Delsarte–Yudin bounds for 108 particles on the sphere S⁴ with the Gaussian core exp(−3r²)

N = 108 classical particles lie on the unit sphere in ℝ⁵, and r is the chord between two. The energy E sums exp(−3r²) over all 5778 pairs, and E₀ is its minimum.

Bounds are rounded outwards (lower ones down, upper ones up). Gaps come from the printed bounds, and shares of the gap are rounded so that they add up.

With t = x·y = 1 − r²/2, a pair has f(t) = exp(6t − 6). The zonal polynomials of S⁴ are P₁ = t, P₂ = (5t² − 1)/4, P₃ = (7t³ − 3t)/4, P₄ = (21t⁴ − 14t² + 1)/8, P₅ = (33t⁵ − 30t³ + 5t)/8, P₆ = (429t⁶ − 495t⁴ + 135t² − 5)/64, … By the addition theorem, each structure factor S_k = 1 + (1/54) Σ_pairs P_k(t) is a sum of squares. For h = Σ c_k P_k,
E = 5832 c₀ − 54 h(1) + Σ_pairs (f − h) + 54 Σ_(k≥1) c_k S_k,
so E₀ ≥ 5832 c₀ − 54 h(1) if h ≤ f and c₁, c₂, … ≥ 0.

Where should h touch f? The uniform moments are ⟨t^j⟩ = 0, 1/5, 0, 3/35, 0, 1/21, 0, 1/33, 0, … If S₁ to S_m vanished, a particle's 107 partners would have Σ t^j = 108⟨t^j⟩ − 1 = −1, 103/5, −1, 289/35, −1, 29/7, −1, 25/11, −1, … up to j = m. Rule m, the Gauss or Radau quadrature for these sums, puts w partners at each root t of a polynomial. As f's derivatives are nonnegative, its Hermite interpolant there is an h ≤ f. Each has c_k ≥ 0, and proves E₀ ≥ 54 Σ w f. The last column is the rule's own 1 + Σ w P_(m+1)(t), which no real configuration can make negative. All entries are calculated from the unrounded t and w.
m | polynomial | t (w) | f(t) | lower bound | S_(m+1)
1 | 107t + 1 | −0.009 (107) | 0.002344 | 13 | −26
2 | (t + 1)(265t − 49) | −1 (17.54), 0.185 (89.46) | 6.144×10⁻⁶, 0.007517 | 36 | −28
3 | 255t² + 10t − 49 | −0.458 (52.25), 0.419 (54.75) | 0.0001584, 0.03066 | 91.0 | −11
4 | (t + 1)(343t² − 78t − 49) | −1 (5.11), −0.281 (60.42), 0.508 (41.48) | 6.144×10⁻⁶, 0.0004592, 0.05236 | 118.7 | −12
5 | 308t³ + 35t² − 122t − 5 | −0.669 (23.33), −0.041 (55.38), 0.596 (28.29) | 4.470×10⁻⁵, 0.001942, 0.08872 | 141.39 | −5.2
6 | (t + 1)(819t³ − 133t² − 273t + 19) | −1 (1.9), −0.538 (31.9), 0.068 (50.05), 0.632 (23.16) | 6.144×10⁻⁶, 9.841×10⁻⁵, 0.003734, 0.1098 | 147.59 | −4.3
7 | 609t⁴ + 210t³ − 336t² − 70t + 19 | −0.795 (9.91), −0.368 (35.16), 0.163 (42.19), 0.655 (19.74) | 2.104×10⁻⁵, 0.0002729, 0.006592, 0.1260 | 149.886 | −0.28
8 | (t + 1)(627t⁴ + 192t³ − 342t² − 64t + 19) | −1 (0.21), −0.775 (10.64), −0.355 (34.92), 0.168 (41.63), 0.656 (19.6) | 6.144×10⁻⁶, 2.370×10⁻⁵, 0.0002947, 0.006793, 0.1267 | 149.937 | 5.0
At m = 9, 99t⁵ + 1155t⁴ + 330t³ − 630t² − 125t + 35 has a root outside (−1, 1). Rule 8 has S₁₀ = 3.7, S₁₁ = −3.2, S₁₂ = 0.15, S₁₃ = 1.7, S₁₄ = 1.1.

For an explicit h of degree 5, round the nodes to −0.7, −0.7, 0, 0, 0.6, 0.6 (doubled where h is tangent). Calculated unrounded and shown to 6 decimals, f's divided differences are
order 0: 0.000037, 0.000037, 0.002479, 0.002479, 0.090718, 0.090718
order 1: 0.000223, 0.003488, 0.014873, 0.147065, 0.544308
order 2: 0.004664, 0.016264, 0.220321, 0.662071
order 3: 0.016571, 0.156967, 0.736249
order 4: 0.107998, 0.445601
order 5: 0.259695
h = 0.000037 + 0.000223(t + 0.7) + 0.004664(t + 0.7)² + 0.016571(t + 0.7)²t + 0.107998(t + 0.7)²t² + 0.259695(t + 0.7)²t²(t − 0.6)
= 0.002479 + 0.014873t + 0.004432t² + 0.076874t³ + 0.315754t⁴ + 0.259695t⁵
= 0.03043 + 0.109651 P₁ + 0.171947 P₂ + 0.178834 P₃ + 0.120287 P₄ + 0.062956 P₅.
Here f − h = (t + 0.7)²t²(t − 0.6)² f⁽⁶⁾(ξ)/720 ≥ 0, h(1) = 0.674105 and E₀ ≥ 141.0.

Rule 8 violates S₁₁ ≥ 0. Linear programs go further, with h ≤ f proved in interval arithmetic.
degree | k > 8 held at S_k ≈ 0 | nearest shells t (w) with w ≥ 0.01, uncertified | lower bound | next S_k ≤ −0.002 (k ≤ 26) | seconds
11 | 11 | −0.247 (26.96), 0.193 (38.07), 0.659 (19.05) | 150.088 | S₁₂ = −1.3 | 0.07
12 | 11, 12 | −0.161 (21.39), 0.206 (35.49), 0.66 (18.87) | 150.111 | S₁₃ = −1.1 | 0.07
13 | 11, 12, 13 | −0.017 (19.23), 0.237 (28.7), 0.662 (18.49) | 150.175 | S₁₈ = −0.18 | 0.08
18 | 11, 12, 13, 18 | −0.029 (19.27), 0.235 (29.38), 0.662 (18.5) | 150.176 | S₂₁ = −0.19 | 0.09
26 | 11, 12, 13, 18, 21 | −0.017 (18.86), 0.237 (28.78), 0.662 (18.49) | 150.176 | – | 0.1

The best of 763 numerical descents has, numerically, 30 kinds of site, with t from −0.925 to 0.747. Its verified energy gives 150.176 ≤ E₀ ≤ 150.565. Random positions average 200.63, so the correlation energy (the amount that the upper bound saves) is 50.07. Relative to the correlation energy, the gap is 275% at degree 1, 229% at 2, 119% at 3, 64% at 4, 18% at 5, 5.9% at 6, 1.4% at 7, 1.3% at 8, 0.95% at 11, 0.91% at 12, 0.78% at 13, 0.78% at 18 and 0.78% at 26.

Of the remaining gap of 0.389, Σ (f − h) supplies 51.6% (all shares are uncertified, and from unrounded values). Here the trial's pairs are assigned to the relaxed optimum's nearest shell in t:
r | partners, relaxed | partners, trial | share of gap
0.822 | 18.5 | 19.69 | 40.6%
1.235 | 28.8 | 26.46 | 4.6%
1.426 | 18.9 | 19.02 | 0.3%
1.603 | 5.50 | 11.63 | under 0.1%
1.661 | 20.4 | 12.81 | under 0.1%
1.791 | 8.99 | 11.54 | 0.3%
1.918 | 5.96 | 5.85 | 5.8%
The S_k supply 48.4%, with 10.9% from those that the next table leaves out. Forbidding P_k at degree 26 adds the last column to the relative gap. A 0 means zero within the solvers' tolerance.
k | c_k | relaxed S_k | trial S_k | share of gap | loss
1 | 0.118 | 0 | 5.4×10⁻⁷ | under 0.1% | 298%
2 | 0.194 | 0 | 2.1×10⁻⁵ | 0.1% | 253%
6 | 0.0438 | 0 | 0.0080 | 4.9% | 15%
7 | 0.0139 | 0 | 0.044 | 8.4% | 3.8%
8 | 0 | 0.79 | 1.6 | 0% | 0
9 | 0 | 4.1 | 3.3 | 0% | 0
10 | 0 | 1.9 | 1.1 | 0% | 0
11 | 0.00273 | 0 | 0.35 | 13.4% | 0.47%
13 | 0.00129 | 0 | 0.60 | 10.7% | 0.12%

No slack term can exceed the gap, so a ground state has S₁ ≤ 0.389/(54c₁) ≤ 0.062, or |Σx| ≤ 2.6.